Spin conditions in density-matrix bounds: cyclopropanone (C₃H₄O) with C1–C2 and C1–C3 at 1.9 Å, (8e, 8o)

The model geometry is C2v, with these bond lengths in Å: C1–O 1.19; C1–C2, C1–C3 1.46; C2–C3 1.54; C2–H1, C2–H2, C3–H3, C3–H4 1.08. Angle: H1–C2–C3 118°. Dihedrals: C1–C2–C3–H3 −108°, O–C1–C2–C3 180°. From there C1–C2 and C1–C3 are set to 1.9 Å, with the other exactly given coordinates fixed. H is the Coulomb Hamiltonian of 8 electrons in the 8 natural orbitals of a CASSCF/6-31G solution, averaged equally over ³B₂ and ¹A₁, with 11 inner orbitals (6 a₁, 1 a₂, 1 b₁, 3 b₂) kept full. This finite model is defined by its integrals in double precision, and its lower bounds say nothing about the continuum.

Orbitals (C2v labels; main atomic weights):
1 (a₁): σ(C2–C3); C2/C3 2p 74%, C2/C3 2s 18%
2 (a₁): σ(C1–C2, C1–C3); C2/C3 2p 49%, C1 2s 33%
3 (b₁): π(C1–O); O 2p 65%, C1 2p 35%
4 (b₂): mixed; C2/C3 2p 51%, C1 2p 33%
5 (a₁): σ*(C1–C2, C1–C3); C2/C3 2p 49%, C1 2s 34%
6 (b₁): π*(C1–O); C1 2p 64%, O 2p 35%
7 (b₂): mixed; C1 2p 46%, C2/C3 2p 43%
8 (b₂): σ*(C2–C3); C2/C3 2p 64%, C2/C3 2s 33%

The determinant Φ with occupations |22211000⟩ and unpaired spins up lies at −190.4623 hartree. E is H's lowest triplet eigenvalue, in millihartree (mEh) from there, and −E will be called the correlation energy. How much does each way of imposing the spin tighten the lower bound, and can the bounds order the triplet and the singlet of this H?

Energy bounds are rounded outwards (lower ones down, upper ones up). The gaps and percentages that follow come from the printed numbers.

⟨H⟩ is linear in the one- and two-electron density matrices (the moments), so its minimum under conditions that every state obeys is a lower bound, here certified in interval arithmetic. The minimizing moments are called the optimum. With annihilators a, occupations n = a†a and their total N, ⟨B†B⟩ ≥ 0 for any linear combination B of monomials aa (D), a†a† (Q) or a†a (G). For aaa (T1) or a†aa (T2), the three-electron terms cancel in ⟨B†B + BB†⟩ ≥ 0. T2′ is ⟨B†B + CC†⟩ ≥ 0, where C is of type a†aa and B adds single annihilators to it.

Full CI (604 ³B₂ functions) gives a state Ψ with the leading weights |22211000⟩ 0.886, |22011200⟩ 0.034, |21220010⟩ 0.025, |21202010⟩ 0.019, |22111100⟩ 0.0058, |02211002⟩ 0.0054 and occupations 1.976, 1.934, 1.917, 1.007, 0.990, 0.088, 0.062, 0.026. Ψ proves E ≤ −102.754 and is numerically exact, so a lower bound's gap to that is its own slack. The lowest singlet (¹A₁, led by |22220000⟩ 0.846, |22020200⟩ 0.036) is at most −191.435, the lowest quintet (⁵B₂, led by |22111100⟩ 0.907, |21120110⟩ 0.034) is at most 136.9 and the lowest septet (⁷A₁, led by |21111110⟩ 0.955, |12111110⟩ 0.018) is at most 424.9.

With only ⟨X(N − 8)⟩ = 0, for X = 1 or a†a, every spin is admitted, so the singlet caps the bound at −191.435. ⟨X(S_z − 1)⟩ = 0 admits every S ≥ 1. ⟨S²⟩ = 2 on spin-averaged moments admits mixtures, such as 5/6 singlet and 1/6 septet (5/6×0 + 1/6×12 = 2). Those trial states give 5/6×(−191.435) + 1/6×424.9 ≈ −88.7, which is above E, so this mixture does no harm. One can also fix ⟨S²⟩ together with any S_z of the triplet. In the top component, S_z = 1, which is Ψ's and has 5 ↑ and 3 ↓ electrons, ⟨S₋S₊⟩ = 2 − 1×2 = 0, so ⟨XS₊⟩ = 0 as well.

Lower bounds on E, with gaps over the correlation energy (– was not run):
imposed | moments | DQG | DQG+T1 | DQG+T1+T2′ | seconds | ⟨S²⟩ at DQG
no spin | 337 | −209.9 (104%) | −199.2 (94%) | −192.4 (87%) | 0.2/0.4/2.1 | 0.04
S², averaged | 337 | −154.2 (50%) | −121.42 (18%) | −110.96 (8.0%) | 0.2/0.3/2.3 | 2.00
S_z = 1 alone | 840 | −114.99 (12%) | −105.97 (3.1%) | – | 0.8/1.3 | 2.01
S², S_z = 0 | 840 | −153.1 (49%) | −119.50 (16%) | – | 0.6/1.3 | 2.00
S², S_z = 1, S₊ | 840 | −114.56 (11%) | −105.88 (3.0%) | −103.105 (0.34%) | 0.9/1.6/11 | 2.00

The top component closes 77% of the averaged DQG gap. In a true triplet, the projection theorem gives that component's n↑, n↓ = n/2 ± 1/2 ⟨s·S⟩ for an orbital with occupation n and spin s. At the DQG optima (uncertified):
orbital | n↑, n↓ in Ψ | top component | averaged n | averaged ⟨s·S⟩ | implied n↑, n↓
1 | 0.990, 0.986 | 0.987, 0.984 | 1.956 | 0.038 | 0.997, 0.959
2 | 0.992, 0.942 | 0.989, 0.932 | 1.884 | 0.096 | 0.990, 0.894
3 | 0.961, 0.956 | 0.956, 0.938 | 1.837 | 0.158 | 0.998, 0.840
4 | 0.977, 0.030 | 0.972, 0.045 | 1.331 | 0.713 | 1.022, 0.309
5 | 0.963, 0.027 | 0.939, 0.030 | 0.651 | 0.677 | 0.664, −0.013
6 | 0.046, 0.042 | 0.071, 0.047 | 0.185 | 0.182 | 0.184, 0.002
7 | 0.057, 0.005 | 0.070, 0.008 | 0.115 | 0.109 | 0.112, 0.003
8 | 0.014, 0.012 | 0.016, 0.015 | 0.042 | 0.028 | 0.035, 0.007
No triplet has n₄↑ = 1.022 or n₅↓ = −0.013.

With S_z = 1 alone, the DQG optimum breaks ⟨XS₊⟩ = 0 for X = a†₅↓a₅↑.
term of XS₊ | Ψ | that optimum
a†₁↑a†₅↓a₅↑a₁↓ | 0.000 | 0.000
a†₂↑a†₅↓a₅↑a₂↓ | 0.000 | 0.000
a†₃↑a†₅↓a₅↑a₃↓ | −0.001 | −0.001
a†₄↑a†₅↓a₅↑a₄↓ | 0.001 | 0.003
n₅↓ − n₅↑n₅↓ | 0.003 | 0.013
a†₅↓a†₆↑a₆↓a₅↑ | −0.003 | −0.005
a†₅↓a†₇↑a₇↓a₅↑ | 0.000 | 0.001
a†₅↓a†₈↑a₈↓a₅↑ | 0.000 | 0.000
sum | 0.000 | 0.011

Even in the top component, the DQG optimum violates T1, for example on orbitals 3 [π(C1–O)], 4 [mixed], 5 [σ*(C1–C2, C1–C3)] and 6 [π*(C1–O)]. Take B₁ = a₆↓a₅↑a₄↑ and B₂ = a₅↓a₄↑a₃↑ (braces are anticommutators).
rounded mean of | Ψ | DQG
{B₁†, B₁} = n₄↑n₅↑n₆↓ + (1−n₄↑)(1−n₅↑)(1−n₆↓) = 1 − n₄↑ − n₅↑ − n₆↓ + n₄↑n₅↑ + n₄↑n₆↓ + n₅↑n₆↓ | 0.038 | 0.032
{B₂†, B₂} = n₃↑n₄↑n₅↓ + (1−n₃↑)(1−n₄↑)(1−n₅↓) | 0.005 | 0.002
{B₁†, B₂} = −[n₄↑ + (1−n₄↑)]a†₅↑a†₆↓a₅↓a₃↑ = −a†₅↑a†₆↓a₅↓a₃↑ | 0.010 | 0.017
In the last column the cross term's size exceeds the Cauchy–Schwarz limit √(0.032×0.002) = 0.008. For B = B₁ − 2B₂, ⟨B†B + BB†⟩ = 0.032 + 4×0.002 − 4×0.017 = −0.028, against 0.018 in Ψ. Alone, this 2×2 block gives E ≥ −114.49, closing 0.6% of the gap.

There too, the DQG optimum violates T2, for example on orbitals 3 [π(C1–O)], 4 [mixed], 5 [σ*(C1–C2, C1–C3)] and 6 [π*(C1–O)]. Take B₁ = a†₃↓a₆↑a₄↓ and B₂ = a†₅↓a₅↑a₄↓.
rounded mean of | Ψ | DQG
{B₁†, B₁} = (1−n₃↓)n₄↓n₆↑ + n₃↓(1−n₄↓)(1−n₆↑) = n₃↓ − n₃↓n₄↓ − n₃↓n₆↑ + n₄↓n₆↑ | 0.925 | 0.938
{B₂†, B₂} = n₄↓n₅↑(1−n₅↓) + (1−n₄↓)(1−n₅↑)n₅↓ | 0.005 | 0.000
{B₁†, B₂} = −[n₄↓ + (1−n₄↓)]a†₅↓a†₆↑a₅↑a₃↓ = −a†₅↓a†₆↑a₅↑a₃↓ | 0.051 | 0.086
In the last column B₂ has a mean square of about zero, which by Cauchy–Schwarz leaves no room for such a cross term. For B = B₁ − 7B₂, ⟨B†B + BB†⟩ = 0.938 + 49×0.000 − 14×0.086 = −0.266, against 0.456 in Ψ. Alone, this 2×2 block gives E ≥ −114.43, closing 1.1% of the gap.

With averaged moments, the DQG optimum violates T1, for example on orbitals 2 [σ(C1–C2, C1–C3)] and 5 [σ*(C1–C2, C1–C3)]. For B = a₅↓a₅↑a₂↑, {B†, B} = n₂↑n₅↑n₅↓ + (1−n₂↑)(1−n₅↑)(1−n₅↓) = 1 − n₂↑ − n₅↑ − n₅↓ + n₂↑n₅↑ + n₂↑n₅↓ + n₅↑n₅↓ has the mean 0.027 in the averaged Ψ, but −0.016 in that optimum.

The singlet is bounded with averaged moments and ⟨S²⟩ = 0. With the top component's bounds and the two trial energies, that encloses its height above the triplet.
conditions | singlet ≥ | at least | at most
DQG | −208.41 | −208.41 − (−102.754) = −105.656 | −191.435 − (−114.56) = −76.875
DQG+T1 | −198.07 | −198.07 − (−102.754) = −95.316 | −191.435 − (−105.88) = −85.555
DQG+T1+T2′ | −192.308 | −192.308 − (−102.754) = −89.554 | −191.435 − (−103.105) = −88.330
DQG proves that the singlet is the lower of the two in these orbitals, and the last rung pins the splitting to a width of 1.224, or 1.4% of the trial energies' difference.